Ground-state bootstrap of a soft mode with two components

On the whole of ℝ², with ħ = 1, H = ½(p_x² + p_y²) + V and
  V = −0.5(x² + y²) + 0.1(x² + y²)² + 3x²y² − 0.5(x + y).
Bound the ground energy E₀ on both sides.

Bounds, including derived ones, are rounded outwards (lower ones down, upper ones up). Widths and growth factors come from the printed numbers, and keep two significant digits.

Expanded, V = 0.1x⁴ + 3.2x²y² + 0.1y⁴ − 0.5x² − 0.5y² − 0.5x − 0.5y. The ground state is invariant under (x, y) → (y, x). The partial derivatives of V are
  V_x = 0.4x³ + 6.4xy² − x − 0.5
  V_y = 6.4x²y + 0.4y³ − y − 0.5
Stationarity, ⟨[H, O]⟩ = 0, gives
  O = xp_x: ⟨p_x²⟩ = 0.4⟨x⁴⟩ + 6.4⟨x²y²⟩ − ⟨x²⟩ − 0.5⟨x⟩
  O = p_x: 0.4⟨x³⟩ + 6.4⟨xy²⟩ − ⟨x⟩ − 0.5 = 0
So E₀ = ⟨ε⟩, with ε = 0.3x⁴ + 9.6x²y² + 0.3y⁴ − x² − y² − 0.75x − 0.75y.

Every state has ⟨O†O⟩ ≥ 0, and the ground state also has ⟨O†[H, O]⟩ ≥ 0, as O cannot lower its energy. For O = ∂_x + W, with a polynomial W, these are ⟨P⟩ ≥ 0 and ⟨N⟩ ≥ 0, where
  P = xV_x + W² − W_x, N = ½V_xx − 2WV_x + 0.5|∇W|², and likewise in the other variables.

From below:
  O = ∂_x − 0.2 + 0.3x − 0.1y + 0.1x² + 0.9xy + 0.1y²: P₁ = 0.41x⁴ + 0.18x³y + 7.23x²y² + 0.18xy³ + 0.01y⁴ + 0.06x³ + 0.52x²y − 0.12xy² − 0.02y³ − 0.95x² − 0.42xy − 0.03y² − 0.82x − 0.86y − 0.26
  O = ∂_y − 0.2 − 0.1x + 0.3y + 0.1x² + 0.9xy + 0.1y²: P₂ = 0.01x⁴ + 0.18x³y + 7.23x²y² + 0.18xy³ + 0.41y⁴ − 0.02x³ − 0.12x²y + 0.52xy² + 0.06y³ − 0.03x² − 0.42xy − 0.95y² − 0.86x − 0.82y − 0.26
  ε − 0.5P₁ − 0.5P₂ = 0.09x⁴ − 0.18x³y + 2.37x²y² − 0.18xy³ + 0.09y⁴ − 0.02x³ − 0.2x²y − 0.2xy² − 0.02y³ − 0.51x² + 0.42xy − 0.51y² + 0.09x + 0.09y + 0.26
This equals −0.56 + vᵀGv, where the positive pivots of G's Gaussian elimination show that it is a sum of squares:
  v = (y², xy, x², y, x, 1), G = [0.09, −0.09, 0.0871, −0.01, −0.014, −0.262; −0.09, 2.1958, −0.09, −0.086, −0.086, 0.203; 0.0871, −0.09, 0.09, −0.014, −0.01, −0.262; −0.01, −0.086, −0.014, 0.014, 0.007, 0.045; −0.014, −0.086, −0.01, 0.007, 0.014, 0.045; −0.262, 0.203, −0.262, 0.045, 0.045, 0.82], pivots ≈ 0.090, 2.1, 0.0057, 0.0050, 0.0025, 0.033
Hence E₀ ≥ −0.56.

From above:
  O = ∂_x + 3.7x − 0.1y: N₃ = −2.96x⁴ + 0.08x³y − 47.36x²y² + 1.28xy³ + 8x² − 0.2xy + 3.2y² + 3.7x − 0.1y + 6.35
  O = ∂_y − 0.1x + 3.7y: N₄ = 1.28x³y − 47.36x²y² + 0.08xy³ − 2.96y⁴ + 3.2x² − 0.2xy + 8y² − 0.1x + 3.7y + 6.35
  −ε − 0.12N₃ − 0.12N₄ − 0.08V_x − 0.08V_y = 0.0552x⁴ − 0.1632x³y + 1.7664x²y² − 0.1632xy³ + 0.0552y⁴ − 0.032x³ − 0.512x²y − 0.512xy² − 0.032y³ − 0.344x² + 0.048xy − 0.344y² + 0.398x + 0.398y − 1.444
This equals −2.6 + vᵀGv:
  v = (y², xy, x², y, x, 1), G = [0.0552, −0.0816, 0.0474, −0.016, −0.0293, −0.217; −0.0816, 1.6716, −0.0816, −0.2267, −0.227, −0.039; 0.0474, −0.0816, 0.0552, −0.029, −0.016, −0.217; −0.016, −0.2267, −0.029, 0.09, 0.063, 0.199; −0.0293, −0.227, −0.016, 0.063, 0.09, 0.199; −0.217, −0.039, −0.217, 0.199, 0.199, 1.156], pivots ≈ 0.055, 1.6, 0.014, 0.025, 0.0085, 0.076
Hence E₀ ≤ 2.6.

Give weight 1 to x and y and weight 2 to each momentum. Both conditions, for all O up to a total weight, and stationarity, for products of two such O, form a semidefinite program in the moments. Its least and greatest ⟨H⟩ bound E₀, and its duals are checked exactly. The width between the bounds is relative to the zero-point energy, E₀ − min V ≈ 1.99.

constraints | free moments | lower | upper | width | seconds
⟨V⟩ with position moments only | 8 | −1.4769 | none | — | 0.02
weight 2, without ⟨O†[H, O]⟩ ≥ 0 | 7 | −0.47 | none | — | 0.02
weight 2 (8 operators) | 10 | −0.47 | 2.14 | 1.3 | 0.04
weight 3 (16 operators) | 20 | 0.476 | 0.85 | 0.19 | 0.08
weight 4 (30 operators) | 30 | 0.5130 | 0.546 | 0.017 | 0.2
weight 5 (50 operators) | 48 | 0.514094 | 0.51446 | 1.8×10⁻⁴ | 0.9
weight 6 (80 operators) | 65 | 0.51411668 | 0.5141210 | 2.2×10⁻⁶ | 3
weight 7 (120 operators) | 93 | 0.51411717 | 0.51411723 | 3.0×10⁻⁸ | 14

Trial states give E₀ ≤ 0.695 (Hartree product) and E₀ ≤ 0.51411719 (44 oscillator states a variable). The bootstrap's upper bound passes the first at weight 4.

With constraints left out at weight 5, each bound's distance from the opposite end of the best interval, [0.51411717, 0.51411719], grows by the factor in brackets:

restriction | lower | upper
momenta appear in no product | 0.486 (×1200) | 1.56 (×3100)
no O above weight 2 mixes variables | 0.415 (×4300) | 1.08 (×1700)
⟨O†O⟩ only without momenta | 0.5108 (×140) | 0.536 (×64)
⟨O†[H, O]⟩ ≥ 0 only to weight 4, stationarity kept | 0.5130 (×48) | 0.546 (×93)
⟨O†O⟩ only to weight 4 | 0.51397 (×6.3) | 0.5206 (×19)

The same constraints bound other means. The further columns are uncertified.

mean of | certified at weight 5 | a loose optimum at weight 2, without ⟨O†[H, O]⟩ ≥ 0 | Hartree product state
x | [0.37728, 0.37757] | 0.053 | 0.25
x² | [0.58996, 0.59023] | 1.39 | 0.41
xy | [0.05581, 0.05596] | −0.0030 | 0.060
x⁴ | [1.09304, 1.09393] | 3.87 | 0.47
p_x² | [0.72804, 0.72844] | 0.18 | 0.72

The covariance of x and y is in [−0.08675, −0.08638], so they are anticorrelated. The variance of x is at least 0.447, so the dipole sum rule makes its polarizability at least 4 × 0.447² ≥ 0.799. The harmonic approximation min V + ½Σω, with min V ≈ −1.477 and ω ≈ 1.68, 4.41, gives 1.568, which is provably too high.